The ground-state spin of spins 1 on a triangulated polyhedron with 10 vertices

All 10 sites have spin s = 1. H = Σ J Sᵢ·Sⱼ over 24 bonds:
J = 1 on the path 1–2–…–10, 1–4, 1–6, 1–10, 2–4, 2–10, 3–9, 3–10, 4–6, 4–9, 5–7, 5–9, 6–8, 6–10, 7–9, 8–10
Without diagonalizing, which total spin from 0 to 10 has the least energy E(S)? M is the total Sᶻ.

Bounds are rounded outwards (lower ones down, upper ones up). Differences and the percentage come from the printed bounds.

Lieb–Mattis fails on the loop 1–2–4–1, with its 3 antiferromagnetic bonds. A best collinear state turns 2, 3, 5, 6, 8 down and frustrates 1–4, 1–10, 2–3, 4–9, 5–6, 6–8, 7–9, 9–10, for an energy −24 + 2×8 = −8 and |M| = 0. Others tie with it at |M| = 2 and 4.

S(A) sums the spins on the sites A, and a ⊗ b → c gives the sizes of two spins and of their sum. In a coupled state Sᵢ acts as gᵢS(A) (projection theorem), with g = 1 at first. Joining A to B adds the energy K times the product S(A)·S(B), where K = Σ J gᵢgⱼ over the bonds between them:
  Align S(1,3,5,8) to 4: g = 1/4.
  Align S(2,6,9) to 3: g = 1/3.
  Align S(4,7,10) to 3: g = 1/3.
  S(2,6,9) with S(4,7,10), 3 ⊗ 3 → 3: product (12 − 12 − 12)/2 = −6, K = 8×1×(1/3)×(1/3) = 8/9, energy −16/3; g scales by 1/2 and 1/2.
  S(1,3,5,8) with S(2,4,6,7,9,10), 4 ⊗ 3 → 1: product (2 − 20 − 12)/2 = −15, K = 16×1×(1/6)×(1/4) = 2/3, energy −10.
So min E ≤ −16/3 − 10 = −46/3, with S = 1. A matrix-product state certifies E(0) ≤ −16.064. Any sector with a lower bound above that is out.

Split H − 4M into solvable pieces and their symmetry images, whose minima add up to a lower bound. M′ is a piece's own M:
  0.25 S(1,2,4)² − M′ is least at spin 1: 0.25×2 − 1×1 = −0.5 [8 images]
  0.25 S(1,4,6)² − 0.5M′ is least at spin 0: 0.25×0 − 0.5×0 = 0 [8 images]
Bonds in several pieces get their full J: 2×0.5 = 1 on 1–2, 1–4, 1–6, 2–4, 4–6 (and bonds equivalent by symmetry). The pieces' fields total 2×1 + 2×0.5 = 3 on 1, 3, 5, 8; 4×1 = 4 on 2, 7; 2×1 + 4×0.5 = 4 on 4, 6, 9, 10. The field missing on single spins costs at most 4×1×1 = 4. Subtract the squares' s(s+1) terms, 24. The sum is −8×0.5 − 4 − 24 = −32, so at M = S, E(S) ≥ −32 + 4S. That reaches −16.064 at S ≈ 3.98, and excludes S ≥ 4.

A moment bound minimizes ⟨H⟩ requiring only ⟨O†O⟩ ≥ 0 for spin polynomials O of a given degree (at degree 3, scalars and vectors on connected sites), and that S² acts as S(S+1) in the moments used. Optimality adds two facts about a sector's lowest state: ⟨[H, Sᵢ·Sⱼ×Sₖ]⟩ = 0, and ⟨[O, [H, O]]⟩ ≥ 0 for O = Σ c Sᵢ·Sⱼ. Certified bounds on E(S) (costs are for S = 0), with a dash where one wasn't run:
S | multiplets | degree 1 (12 moments, <0.1 s) ≥ | degree 2 (197, 0.1 s) ≥ | + optimality (197, 0.2 s) ≥ | + degree 3 (1624, 6 s) ≥ | trial ≤
0 | 603 | −23.164 | −16.391 | −16.331 | −16.104 | −16.064
1 | 1585 | −24.001 | −16.431 | −16.365 | −16.118 | −16.058
2 | 2025 | −23.566 | −15.662 | – | – | −15.269
3 | 1890 | −22.311 | −14.081 | – | – | –
The spins not listed are already excluded.

Degree 1 removes none; degree 2 removes S = 2 and 3; optimality removes none; degree 3 removes none. E(0) is enclosed to 0.04 (0.25% of 16.064). The bounds don't decide between S = 0 and 1. The trial energy for S = 1 is 0.006 above that for 0, and E(1) is enclosed to 0.06.

Uncertified, symmetrized ⟨Sᵢ·Sⱼ⟩ at S = 0 in the last relaxation (trial state in brackets), for one bond of each symmetry class: −1.08 (−1.08) on 1–2, −0.84 (−0.83) on 1–4, −0.72 (−0.73) on 1–6, −0.16 (−0.16) on 2–4, −0.39 (−0.39) on 4–6.